Spin conditions in density-matrix bounds: the disulfane radical cation (HSSH⁺) with its H1–S1–S2–H2 dihedral at 150°, (7e, 7o)

The model geometry is planar C2h, with these bond lengths in Å: S1–S2 2.01; S1–H1, S2–H2 1.36. Angle: H1–S1–S2 94°. Dihedral: H1–S1–S2–H2 180°. From there the two halves turn rigidly about S1–S2, until the dihedral H1–S1–S2–H2 is 150°. H is the Coulomb Hamiltonian of 7 electrons in the 7 natural orbitals of a ²B CASSCF/cc-pVDZ solution, with 13 inner orbitals (7 a, 6 b) kept full. This finite model is defined by its integrals in double precision, and its lower bounds say nothing about the continuum.

Orbitals (C2 labels; main atomic weights):
1 (b): mixed; S 3p 59%, H 1s 35%
2 (a): σ(S–S, S–H); S 3p 80%, H 1s 17%
3 (a): σ(S–S, S–H); S 3p 72%, H 1s 25%
4 (b): π*(S1–S2); S 3p 99%
5 (b): σ*(S1–S2); S 3p 85%
6 (b): σ*(S–H); H 1s 55%, S 3p 29%
7 (a): σ*(S–H); H 1s 50%, S 3p 38%

The determinant Φ with occupations |2221000⟩ and unpaired spins up lies at −795.9035 hartree. E is H's lowest doublet eigenvalue, in millihartree (mEh) from there, and −E will be called the correlation energy. How much does each way of imposing the spin tighten the lower bound, and can the bounds order the doublet and the quartet of this H?

Energy bounds are rounded outwards (lower ones down, upper ones up). The gaps and percentages that follow come from the printed numbers.

⟨H⟩ is linear in the one- and two-electron density matrices (the moments), so its minimum under conditions that every state obeys is a lower bound, here certified in interval arithmetic. The minimizing moments are called the optimum. With annihilators a, occupations n = a†a and their total N, ⟨B†B⟩ ≥ 0 for any linear combination B of monomials aa (D), a†a† (Q) or a†a (G). For aaa (T1) or a†aa (T2), the three-electron terms cancel in ⟨B†B + BB†⟩ ≥ 0. T2′ is ⟨B†B + CC†⟩ ≥ 0, where C is of type a†aa and B adds single annihilators to it.

Full CI (392 ²B functions) gives a state Ψ with the leading weights |2221000⟩ 0.963, |1121011⟩ 0.0053, |2201200⟩ 0.0044, |1211011⟩ 0.0044, |2111200⟩ 0.0039, |0221020⟩ 0.0021 and occupations 1.978, 1.976, 1.971, 1.000, 0.026, 0.025, 0.023. Ψ proves E ≤ −49.402 and is numerically exact, so a lower bound's gap to that is its own slack. The lowest quartet (⁴A, led by |2211100⟩ 0.610, |2121100⟩ 0.312) is at most 338.812 and the lowest sextet (⁶B, led by |2111110⟩ 0.647, |1211101⟩ 0.200) is at most 835.7.

With only ⟨X(N − 7)⟩ = 0, for X = 1 or a†a, every spin is admitted. ⟨X(S_z − 1/2)⟩ = 0 admits every S ≥ 1/2. ⟨S²⟩ = 3/4 can also be put on spin-averaged moments. One can also fix ⟨S²⟩ together with any S_z of the doublet. In the top component, S_z = 1/2, which is Ψ's and has 4 ↑ and 3 ↓ electrons, ⟨S₋S₊⟩ = 3/4 − 1/2×3/2 = 0, so ⟨XS₊⟩ = 0 as well.

Lower bounds on E, with gaps over the correlation energy (– was not run):
imposed | moments | DQG | DQG+T1 | DQG+T1+T2′ | seconds | ⟨S²⟩ at DQG
no spin | 353 | −54.25 (9.8%) | −50.378 (2.0%) | −49.462 (0.12%) | 0.2/0.3/1.9 | 0.80
S², averaged | 353 | −53.94 (9.2%) | −50.230 (1.7%) | −49.461 (0.12%) | 0.1/0.3/1.9 | 0.75
S_z = 1/2 alone | 903 | −52.48 (6.2%) | −49.846 (0.90%) | – | 0.9/1.4 | 0.75
S², S_z = 1/2, S₊ | 903 | −52.43 (6.1%) | −49.838 (0.88%) | −49.433 (0.063%) | 0.7/1.4/8.4 | 0.75

The top component closes 33% of the averaged DQG gap.

Even in the top component, the DQG optimum violates T1, for example on orbitals 1 [mixed], 2, 3 [σ(S–S, S–H)] and 6, 7 [σ*(S–H)]. Take B₁ = a₆↑a₃↓a₁↓ and B₂ = a₇↑a₃↓a₂↓ (braces are anticommutators).
rounded mean of | Ψ | DQG
{B₁†, B₁} = n₁↓n₃↓n₆↑ + (1−n₁↓)(1−n₃↓)(1−n₆↑) = 1 − n₁↓ − n₃↓ − n₆↑ + n₁↓n₃↓ + n₁↓n₆↑ + n₃↓n₆↑ | 0.0041 | 0.0029
{B₂†, B₂} = n₂↓n₃↓n₇↑ + (1−n₂↓)(1−n₃↓)(1−n₇↑) | 0.0052 | 0.0021
{B₁†, B₂} = [n₃↓ + (1−n₃↓)]a†₁↓a†₆↑a₇↑a₂↓ = a†₁↓a†₆↑a₇↑a₂↓ | −0.0041 | −0.0034
In the last column the cross term's size exceeds the Cauchy–Schwarz limit √(0.0029×0.0021) = 0.0025. For B = B₁ + B₂, ⟨B†B + BB†⟩ = 0.0029 + 0.0021 − 2×0.0034 = −0.0018, against 0.0011 in Ψ. Alone, this 2×2 block gains next to nothing.

There too, the DQG optimum violates T2, for example on orbitals 5 [σ*(S1–S2)] and 6, 7 [σ*(S–H)]. Take B₁ = a†₆↑a₇↓a₅↓ and B₂ = a†₇↑a₆↓a₅↓.
rounded mean of | Ψ | DQG
{B₁†, B₁} = n₅↓(1−n₆↑)n₇↓ + (1−n₅↓)n₆↑(1−n₇↓) = n₆↑ − n₅↓n₆↑ + n₅↓n₇↓ − n₆↑n₇↓ | 0.0063 | 0.0059
{B₂†, B₂} = n₅↓n₆↓(1−n₇↑) + (1−n₅↓)(1−n₆↓)n₇↑ | 0.0056 | 0.0030
{B₁†, B₂} = −[n₅↓ + (1−n₅↓)]a†₇↑a†₇↓a₆↓a₆↑ = −a†₇↑a†₇↓a₆↓a₆↑ | −0.0053 | −0.0048
In the last column the cross term's size exceeds the Cauchy–Schwarz limit √(0.0059×0.0030) = 0.0042. For B = 2B₁ + 3B₂, ⟨B†B + BB†⟩ = 4×0.0059 + 9×0.0030 − 12×0.0048 = −0.0070, against 0.0120 in Ψ. Alone, this 2×2 block gains next to nothing.

With averaged moments, the DQG optimum violates T1, for example on orbitals 1 [mixed], 2, 3 [σ(S–S, S–H)] and 6, 7 [σ*(S–H)]. Take B₁ = a₇↓a₃↑a₂↑ and B₂ = a₆↓a₃↑a₁↑.
rounded mean of | averaged Ψ | DQG
{B₁†, B₁} = n₂↑n₃↑n₇↓ + (1−n₂↑)(1−n₃↑)(1−n₇↓) = 1 − n₂↑ − n₃↑ − n₇↓ + n₂↑n₃↑ + n₂↑n₇↓ + n₃↑n₇↓ | 0.0052 | 0.0027
{B₂†, B₂} = n₁↑n₃↑n₆↓ + (1−n₁↑)(1−n₃↑)(1−n₆↓) | 0.0042 | 0.0022
{B₁†, B₂} = [n₃↑ + (1−n₃↑)]a†₂↑a†₇↓a₆↓a₁↑ = a†₂↑a†₇↓a₆↓a₁↑ | −0.0041 | −0.0038
In the last column the cross term's size exceeds the Cauchy–Schwarz limit √(0.0027×0.0022) = 0.0024. For B = B₁ + B₂, ⟨B†B + BB†⟩ = 0.0027 + 0.0022 − 2×0.0038 = −0.0027, against 0.0012 in the averaged Ψ.

The quartet is bounded with averaged moments and ⟨S²⟩ = 15/4. With the top component's bounds and the two trial energies, that encloses its height above the doublet.
conditions | quartet ≥ | at least | at most
DQG | 198.6 | 198.6 − (−49.402) = 248.002 | 338.812 − (−52.43) = 391.242
DQG+T1 | 229.2 | 229.2 − (−49.402) = 278.602 | 338.812 − (−49.838) = 388.650
DQG+T1+T2′ | 229.7 | 229.7 − (−49.402) = 279.102 | 338.812 − (−49.433) = 388.245
DQG proves that the doublet is the lower of the two in these orbitals, and the last rung pins the splitting to a width of 109.143, or 28% of the trial energies' difference.